Quantum bond vibrations in a C₁₆H₁₂ skeleton with one five-membered ring, one seven-membered ring and one eight-membered ring

In a Su–Schrieffer–Heeger model without Coulomb terms, 16 π electrons in all, each of spin ½, move on 16 carbon atoms, bonded along 1–2–3–4–5–6–7–8–9–10–11–12–13–1, 5–11, 7–16–15–14–8. The one-electron matrix h has −t on each of the 18 bonds, and each t is the coordinate of its own untruncated oscillator, with the potential (t − 1)²/κ and the quantum ω. In units of an unstrained bond's hopping, κ = 0.5 and ω = 0.2. Enclose the ground energy E, counted from the free oscillators' zero-point energy.

Bounds are rounded outwards (lower ones down, upper ones up), and both terms of a bond's energy are rounded so as to lower it. The tables' gaps come from the printed numbers.

At t = 1, det(x + h) = x¹⁶ − 18x¹⁴ + 129x¹² − 2x¹¹ − 472x¹⁰ + 20x⁹ + 937x⁸ − 70x⁷ − 982x⁶ + 102x⁵ + 481x⁴ − 56x³ − 82x² + 10x + 1. The occupied Hückel levels are −2.387, −2.061, −1.638, −1.562, −1.248, −0.961, −0.545, −0.201, which before rounding give −21.204. A Lewis structure that doubles 1–13, 2–3, 4–5, 6–7, 8–14, 9–10, 11–12, 15–16, at t = 1.5, gives E ≤ −8·2.5 = −20.

At any geometry the electrons' energy is at least −tr|X|, with X = h − μ, and tr|X| ≤ tr(A + XA⁻¹X)/2 for every matrix A > 0. That is quadratic in the t's, so H lies above a set of softened harmonic oscillators. For μ = 0 and a diagonal A, each atom adds −A/2. A bond gains −ct², with c the mean of 1/A on its two atoms, and its ground energy is −c/(1 − κc) + (ω/2)(√(1 − κc) − 1).
A = 2, as in McClelland's bound, gives E ≥ −16·1 − 18(0.6667 + 0.0134) = −28.2418. Better, take A = 1.9 on the twelve atoms with two bonds and 2.3 on the four atoms with three bonds:
eight bonds of type 2–2: c = 10/19, 1 − κc = 14/19, energy −0.7143 − 0.0142
eight bonds of type 2–3: c = 210/437, 1 − κc = 332/437, energy −0.6326 − 0.0129
two bonds of type 3–3: c = 10/23, 1 − κc = 18/23, energy −0.5556 − 0.0116
So E ≥ −(12·1.9 + 4·2.3)/2 − 8·0.7285 − 8·0.6455 − 2·0.5672 = −28.1264.

From above, relaxing the bonds to t = 1 + κp, with p the bond order, moves the levels to −3.06, −2.65, −2.14, −2.04, −1.66, −1.24, −0.72, −0.39, at an elastic cost of 3.315. From the unrounded levels, that determinant gives E ≤ −24.478, and mixing in states with one phonon and one electron–hole pair gives E ≤ −24.573 (20 ms). The unrounded levels' HOMO–LUMO gap goes from 0.267 to 0.597. The tables give upper minus lower bound relative to the upper bound's gain over Hückel, here 3.369. The choice A = |X|, with μ at the Fermi level, makes the inequality exact at one geometry. At the relaxed one its diagonal is 1.67, 1.66, 1.69, 1.63, 1.97, 1.62, 1.99, 1.98, 1.66, 1.69, 1.94, 1.64, 1.68, 1.63, 1.73, 1.63. The first two rows are worked above, and each later bound is a separate certificate with a full matrix A.
A | E ≥ | gap
a number | −28.2418 | 109%
by number of bonds | −28.1264 | 105%
|X| with every t ≈ 1.29 | no bound: the oscillators are unstable | undefined
|X| at the relaxed geometry | −25.004 | 13%
optimized (10 ms) | −24.964 | 12%

At the relaxed geometry the comparison potential touches the true one and is convex, so for classical nuclei that geometry is the global minimum (to 10⁻⁶ in energy). The optimized A leaves frequencies of 0.55 to 0.88 times ω. Against the determinant it loses 0.486, 6.8% of that in the potential's minimum and 93.2% in zero-point energy, while the phonon admixture gains 0.095. Uncertified:
bonds | Hückel p | relaxed t | mean t in the lower bound
1–2 | 0.75 | 1.41 | 1.37
1–13 | 0.50 | 1.21 | 1.25
2–3 | 0.49 | 1.20 | 1.24
3–4 | 0.78 | 1.42 | 1.38
4–5 | 0.42 | 1.18 | 1.21
5–6 | 0.67 | 1.34 | 1.32
5–11 | 0.47 | 1.25 | 1.23
6–7 | 0.53 | 1.27 | 1.28
7–8 | 0.43 | 1.20 | 1.20
7–16 | 0.62 | 1.32 | 1.29
8–9 | 0.59 | 1.30 | 1.28
8–14 | 0.56 | 1.28 | 1.29
9–10 | 0.66 | 1.32 | 1.33
10–11 | 0.61 | 1.32 | 1.30
11–12 | 0.46 | 1.20 | 1.23
12–13 | 0.76 | 1.41 | 1.37
14–15 | 0.68 | 1.35 | 1.33
15–16 | 0.62 | 1.31 | 1.32

one change | range of relaxed t | E ≥, relaxed A | E ≥, optimized A | E ≤ | gap
ω = 0.03 | as above | −24.558 | −24.557 | −24.494 | 1.9%
ω = 0.3 | as above | −25.267 | −25.184 | −24.613 | 17%
ω = 0.5 | as above | −25.793 | −25.594 | −24.682 | 26%
ω = 1 | as above | −27.106 | −26.512 | −24.818 | 47%
κ = 0.1 | 1.04 to 1.08 | −21.989 | −21.982 | −21.877 | 16%
κ = 0.2 | 1.08 to 1.16 | −22.758 | −22.740 | −22.549 | 14%
κ = 0.3 | 1.11 to 1.25 | −23.515 | −23.488 | −23.223 | 13%
κ = 1.2 | 1.37 to 2.08 | unstable | −30.060 | −29.348 | 8.7%
κ = 1.5 | 1.44 to 2.36 | unstable | −32.244 | −31.420 | 8.1%